Weighted clusters for the transverse-field Ising ferromagnet on a bond-depleted body-centred cubic lattice, J = (−1, −1, −1), h = 5

Spins 1/2 with Pauli matrices X, Y, Z sit on an infinite body-centred cubic lattice with 1/6 of its bonds removed. Its 3D cell has three sites (A1, A2, B), and B(−1,−1,0) is B shifted by (−1,−1,0) cells. Each cell's ten bonds form three symmetry classes:
class 1, J₁ = −1: A1–B, A1–B(−1,−1,0), A2–B, A2–B(1,1,0) (making one-dimensional strands)
class 2, J₂ = −1: A1–A2(0,0,1), A1–A2(−1,−1,1) (making chains)
class 3, J₃ = −1: A1–A1(1,0,0), A1–A1(0,1,0), A2–A2(1,0,0), A2–A2(0,1,0) (making sheets)
H = Σ J ZᵢZⱼ − h Σ Xᵢ counts each bond once, with h = 5. Bound the ground-state energy per site, e.

Bounds are rounded outwards (lower ones down, upper ones up). Unless stated otherwise, gaps and percentages come from the printed numbers.

Let z₁, z₂, z₃ be the means of ⟨ZZ⟩ over each class and x(A), x(B) those of ⟨X⟩ over each letter's sites. Then e = −(4/3)z₁ − (2/3)z₂ − (4/3)z₃ − (10/3)x(A) − (5/3)x(B). A site's X term anticommutes with its half of its bonds, of norm 4 at an A site and 2 at a B site. Their squares add, so e ≥ −(2/3)√(5² + 4²) − (1/3)√(5² + 2²) ≥ −6.0639.

Any state bounds e from above. These repeat a unit along the given cell vectors, perhaps with commuting or disjoint gates on top, so that interval arithmetic can evaluate them on the infinite lattice.
optimized unit | repeated by | e ≤
three unentangled spins | (1,0,0) (0,1,0) (0,0,1) | −5.2741
three spins with 10 commuting gates exp(−iθSᶻSᶻ), one a bond, in local axes | (1,0,0) (0,1,0) (0,0,1) | −5.3111
one 15-site cluster | (3,2,0) (1,1,1) (1,−1,0) | −5.2928
one 15-site cluster joined by three 4-site and one 3-site gate | (2,−1,0) (1,2,0) (1,1,1) | −5.3050

For Anderson's cluster bound, spread one cell's total couplings, −4 for z₁, −2 for z₂, −4 for z₃, −10 for x(A) and −5 for x(B), over the matching terms in a cluster, to make an operator W. Averaged over its symmetry copies, ⟨W⟩ = 3e in the ground state, so e ≥ λ/3 for its lowest eigenvalue λ. The weights can be tuned, and other terms added with weights that cancel over equivalent places, since neither changes that average. These are five of 38 clusters tried with tuned weights, each the best trade-off of bound and simplicity in its size range, except IV, picked as a weaker contrast:
I, a class-1 bond with five of its ten neighbours: A1, B, A1(1,1,0), A2(0,0,1), A2(−1,−1,0), A1(1,0,0), A1(0,1,0)
II, a class-1 bond with seven of its ten neighbours: A1, B, A1(1,1,0), A2(0,0,1), A2(−1,−1,0), A1(1,0,0), A1(0,1,0), A1(−1,0,0), A1(0,−1,0)
III, a class-1 bond with nine of its ten neighbours: A1, B, A1(1,1,0), A2(0,0,1), B(−1,−1,0), A2(−1,−1,0), A1(1,0,0), A1(0,1,0), A2(−1,−1,1), A1(−1,0,0), A1(0,−1,0)
IV, B with its four neighbours and six further sites: B, A1, A2, A1(1,1,0), A2(−1,−1,0), A1(0,0,−1), A2(0,0,1), A1(1,0,0), A1(0,1,0), A2(−1,0,0), A2(0,−1,0)
V, A1 with its eight neighbours and three further sites: A1, B, B(−1,−1,0), A2(−1,−1,0), A2(0,0,1), A2(−1,−1,1), A1(1,1,0), A1(−1,−1,0), A1(1,0,0), A1(−1,0,0), A1(0,1,0), A1(0,−1,0)

The table has certified lower bounds on e, with the number of free weights in brackets. The gap is from a row's best bound to the best trial state's energy, relative to that energy's magnitude, 5.3111.
cluster | sites | bonds by class | equal weights | tuned weights | added pair terms | added three-site terms | gap | seconds
I | 7 | 3+2+4 | −5.5780 | −5.4720 (8) | −5.4718 (16) | −5.4718 (52) | 3.0% | 0.5
II | 9 | 3+2+6 | −5.6175 | −5.4224 (10) | −5.4170 (29) | −5.4167 (109) | 2.0% | 6
III | 11 | 5+3+6 | −5.6091 | −5.3853 (15) | −5.3771 (64) | not run | 1.2% | 19
IV | 11 | 4+4+8 | −5.4870 | −5.4369 (2) | −5.4368 (5) | −5.4367 (12) | 2.4% | 1
V | 12 | 6+4+8 | −5.5174 | −5.3772 (8) | −5.3688 (22) | not run | 1.1% | 4
On V, tuned weights close 68% of the gap from −5.5174 and added pair terms 4.1%. The 9 sites of II beat the 11 of IV by 0.02.

Number the sites of V from 1 to 12. Each row's terms share its weight evenly.
for | terms | equal weight | mean in a ground state of that W | tuned weight
z₁ | 1–2, 1–3 | −4/3 | 0.383 | −2.6
z₁ | 2–4, 3–4 | −4/3 | 0.297 | −0.7
z₁ | 2–7, 3–8 | −4/3 | 0.352 | −0.7
z₂ | 1–5, 1–6 | −1 | 0.479 | −1.9
z₂ | 5–7, 6–8 | −1 | 0.438 | −0.1
z₃ | 1–9, 1–10, 1–11, 1–12 | −2 | 0.479 | −3.8
z₃ | 7–9, 7–11, 8–10, 8–12 | −2 | 0.438 | −0.2
x(A) | 1 | −1 | 0.564 | −5.9
x(A) | 4 | −1 | 0.894 | −0.2
x(A) | 5, 6 | −2 | 0.838 | −1.2
x(A) | 7, 8 | −2 | 0.748 | −0.4
x(A) | 9, 10, 11, 12 | −4 | 0.838 | −2.3
x(B) | 2, 3 | −5 | 0.888 | −5
Equal weights let x(A) be 0.564 on site 1 but 0.894 on the equivalent site 4. Tuning gives these two terms the weights −5.9 and −0.20, and both means become 0.783 in a mixture of the tuned W's lowest states. With these rounded weights, interval Cholesky factorization proves W ≥ −16.1321, so e ≥ −5.3774. The table's −5.3772 comes from a separate certificate, with the weights tuned to seven decimals.

That optimum still tells apart operators that the lattice makes equivalent. Added terms equalize the sets (a) and (b) in turn, each the best of up to four tried, using four of the 14 further free weights.
set | added terms | mean just before its turn | weight
(a) | Z₁Z₇, Z₁Z₈ | 0.367 | −1.37
(a) | Z₅Z₆ | 0.419 | 0.46
(a) | Z₁₀Z₁₁, Z₉Z₁₂ | 0.419 | 0.91
(b) | Y₁Y₇, Y₁Y₈ | −0.024 | −0.66
(b) | Y₅Y₆ | −0.006 | 0.22
(b) | Y₁₀Y₁₁, Y₉Y₁₂ | −0.006 | 0.44
The 13 earlier weights are now −2.74, −0.64, −0.62, −1.99, −0.01, −3.97, −0.03, −7.11, −0.2, −0.51, −1.12, −1.06, −5. With this rounding, W ≥ −16.1132, so e ≥ −5.3711, a gain of 0.0063. With unrounded weights, the two steps bring 64% and 36% of the gain. The table's −5.3688 comes from a separate certificate, with all 22 free weights tuned to seven decimals.

The best lower bound is the table's entry for V with added pair terms, whose certificate isn't printed. So −5.3688 ≤ e ≤ −5.3111, which is 0.0370 to 0.0947 below the unentangled state's −5.2741. Quantum Monte Carlo on 1200 sites at temperature 1/10 gives an uncertified −5.3159 ± 0.0018, 92% of the way from the lower bound to the upper.
uncertified mean | optimum of cluster V | best trial state | difference × coefficient in e
z₁ | 0.3193 | 0.3597 | −0.0539
z₂ | 0.4201 | 0.4990 | −0.0526
z₃ | 0.4200 | 0.4990 | −0.1053
x(A) | 0.7814 | 0.7123 | 0.2303
x(B) | 0.8988 | 0.8756 | 0.0387
The last column adds up to 0.0572, which differs from cluster V's gap of 0.0577 owing to rounding.

Retuning cluster III, without added terms, at other values of h gives these bounds, beside some of its uncertified means:
h | e ≥ | x(A) | x(B)
2 | −3.6637 | 0.26 | 0.46
3 | −4.0706 | 0.41 | 0.64
4 | −4.6404 | 0.59 | 0.79
6 | −6.2610 | 0.89 | 0.95
7 | −7.1969 | 0.94 | 0.97
9 | −9.1333 | 0.97 | 0.99
Used as a trial state at another h, the original ground state has energy e + (−(2/3)x(A) − (1/3)x(B))(h − 5), which can't be below that row's bound. Since e ≤ −5.3111, h = 7 gives (2/3)x(A) + (1/3)x(B) ≤ (−7.1969 + 5.3111)/(−2) ≤ 0.943 and h = 4 gives (2/3)x(A) + (1/3)x(B) ≥ (−4.6404 + 5.3111)/1 ≥ 0.670.